Closed-form bounds for m-terphenyl in the Hubbard model

The molecule is C₁₈H₁₄, with the SMILES c1ccc(-c2cccc(-c3ccccc3)c2)cc1. Its 18 carbons, numbered in that order, have one π orbital each, and the 20 bonds are 1–2–…–15, 17–18, 1–18, 4–17, 5–16, 9–16 and 10–15. The Hamiltonian is H = −t Σ hᵢⱼ + U Σ nᵢ↑nᵢ↓, where hᵢⱼ = Σσ (c†ᵢσ cⱼσ + h.c.) hops along a bond. Here t = 1 and U = 3, so energies are in units of t.

We bracket E₀, the lowest energy of this finite lattice model with 18 π electrons, from the bond graph and its spectrum. Working figures are rounded, while bounds come from interval arithmetic.

Bounds are rounded outwards (lower ones down, upper ones up), and working figures to the nearest. Gaps and percentages come from the printed bounds.

The graph is bipartite, with the nine atoms 1, 3, 5, 7, 9, 11, 13, 15 and 17 on one sublattice and nine on the other, so by Lieb's theorem the ground state has spin 0. Its adjacency matrix A has no zero eigenvalues, and the eigenvalues are ±x, where y = x² solves y⁹ − 20y⁸ + 164y⁷ − 720y⁶ + 1861y⁵ − 2940y⁴ + 2846y³ − 1632y² + 504y − 64 = 0. So x = 2.35829, 2.13578, 1.84776, 1.41421, 1.19935, 1 (twice), 0.76537 and 0.66215. Dropping the repulsion gives E₀ ≥ −2Σx ≥ −24.766.

Langer and Mattis's bound splits H − 13.5 by spin, into two copies of Tσ + 0.75Σsᵢ(nᵢσ − ½), where Tσ is one spin's hopping and sᵢ = 2nᵢ,−σ − 1 = ±1 is conserved. With s the diagonal matrix of those signs, each is at least −½tr√(A² + 0.5625 − 0.75(As + sA)). Changing sign on one sublattice reverses only the last term, so by concavity it can be dropped:
E₀ ≥ 13.5 − tr√(A² + 0.5625) ≈ 13.5 − 2(2.4747 + 2.2636 + 1.9942 + 1.6008 + 1.4145 + 2×1.2500 + 1.0716 + 1.0005) = −15.1398, and the certified bound is E₀ ≥ −15.140.

Counting closed walks avoids the eigenvalues. From tr A² = 40, Jensen's inequality gives E₀ ≥ 13.5 − 18√(20/9 + 0.5625) ≥ −16.538. The graph has 20 bonds, 26 two-bond paths, 34 three-bond paths, four three-armed stars and three 6-cycles, so tr A⁴ = 2×20 + 4×26 = 144 and tr A⁶ = 2×20 + 12×26 + 6×34 + 12×4 + 12×3 = 640. The Gauss rule with these moments of y = x² has nodes at the roots of 31y² − 180y + 152, 1.02560 and 4.78086, with weights 12.26424 and 5.73576. It can only overestimate √(y + 0.5625), whose fourth derivative is negative, so E₀ ≥ −15.214, which recovers 95% of the 1.398 that Jensen lost.

For upper bounds, let the two spins fill the negative levels of −A with opposite staggered potentials ±Δ. At Δ = 0.8, with ω = √(x² + Δ²), each eigenvalue ±x contributes −x²/ω to the hopping energy and Δ/ω to the total staggered moment.

x | eigenvalues | ω | x²/ω | Δ/ω
2.35829 | 2 | 2.4903 | 2.2333 | 0.3212
2.13578 | 2 | 2.2807 | 2.0001 | 0.3508
1.84776 | 2 | 2.0135 | 1.6957 | 0.3973
1.41421 | 2 | 1.6248 | 1.2309 | 0.4924
1.19935 | 2 | 1.4417 | 0.9977 | 0.5549
1.00000 | 4 | 1.2806 | 0.7809 | 0.6247
0.76537 | 2 | 1.1072 | 0.5291 | 0.7225
0.66215 | 2 | 1.0385 | 0.4222 | 0.7703

The hopping energy is −21.3416, and the moment per atom is m = 0.53987. Each atom's double occupancy is (1 − mᵢ²)/4, and uneven moments only lower the total, so this spin-density wave's repulsion is at most 13.5(1 − m²) ≈ 9.5653, and E₀ ≤ −11.776. A self-consistent unrestricted determinant reaches −11.793, with |n↑ − n↓| = 0.60 (16), 0.59 (6, 8), 0.58 (3, 11, 15, 17), 0.57 (1, 13), 0.56 (2, 7, 12, 14, 18) and 0.48 (4, 5, 9, 10) on the atoms in brackets.

The free determinant Φ can also be mixed with Σ(nᵢ↑ − ½)(nᵢ↓ − ½)Φ. Φ's bond orders pᵢⱼ = (sign A)ᵢⱼ are 0.660 (1–2), 0.677 (2–3), 0.619 (3–4), 0.369 (4–5), 0.613 (5–6), 0.628 (5–16) and 0.670 (6–7) up to symmetry. Before rounding, they have Σp⁴ = 3.3109 over all pairs and Σp³ = 4.9966 over bonds. By Wick's theorem the new state has norm² v = (18 + 2×3.3109)/16 = 1.5389, and lies (24.7658 + 2×4.9966)/(4v) = 5.6467 above Φ. This two-state mixture has about −11.2658 + 2.82335 − √(2.82335² + 9v), and gives E₀ ≤ −13.113.

A product of singlets puts the six-electron ground state on the hexagons {1, 2, 3, 4, 17, 18}, {5, 6, 7, 8, 9, 16} and {10, 11, 12, 13, 14, 15} (at most −4.4333 each). The other two bonds average to zero, so E₀ ≤ −13.299.

With the product of singlets, −15.140 ≤ E₀ ≤ −13.299, a gap of 14% of that state's binding energy from separate atoms. The ground state is also a trial state at any other U′, with energy E₀ + (U′ − 3)D, where D = Σ⟨nᵢ↑nᵢ↓⟩. Langer and Mattis's bound is −20.745 at U′ = 1 and −9.354 at U′ = 7, so (−9.354 + 13.299)/4 ≤ D ≤ (−13.299 + 20.745)/2. The mean double occupancy D/18 therefore lies between 0.054 and 0.207.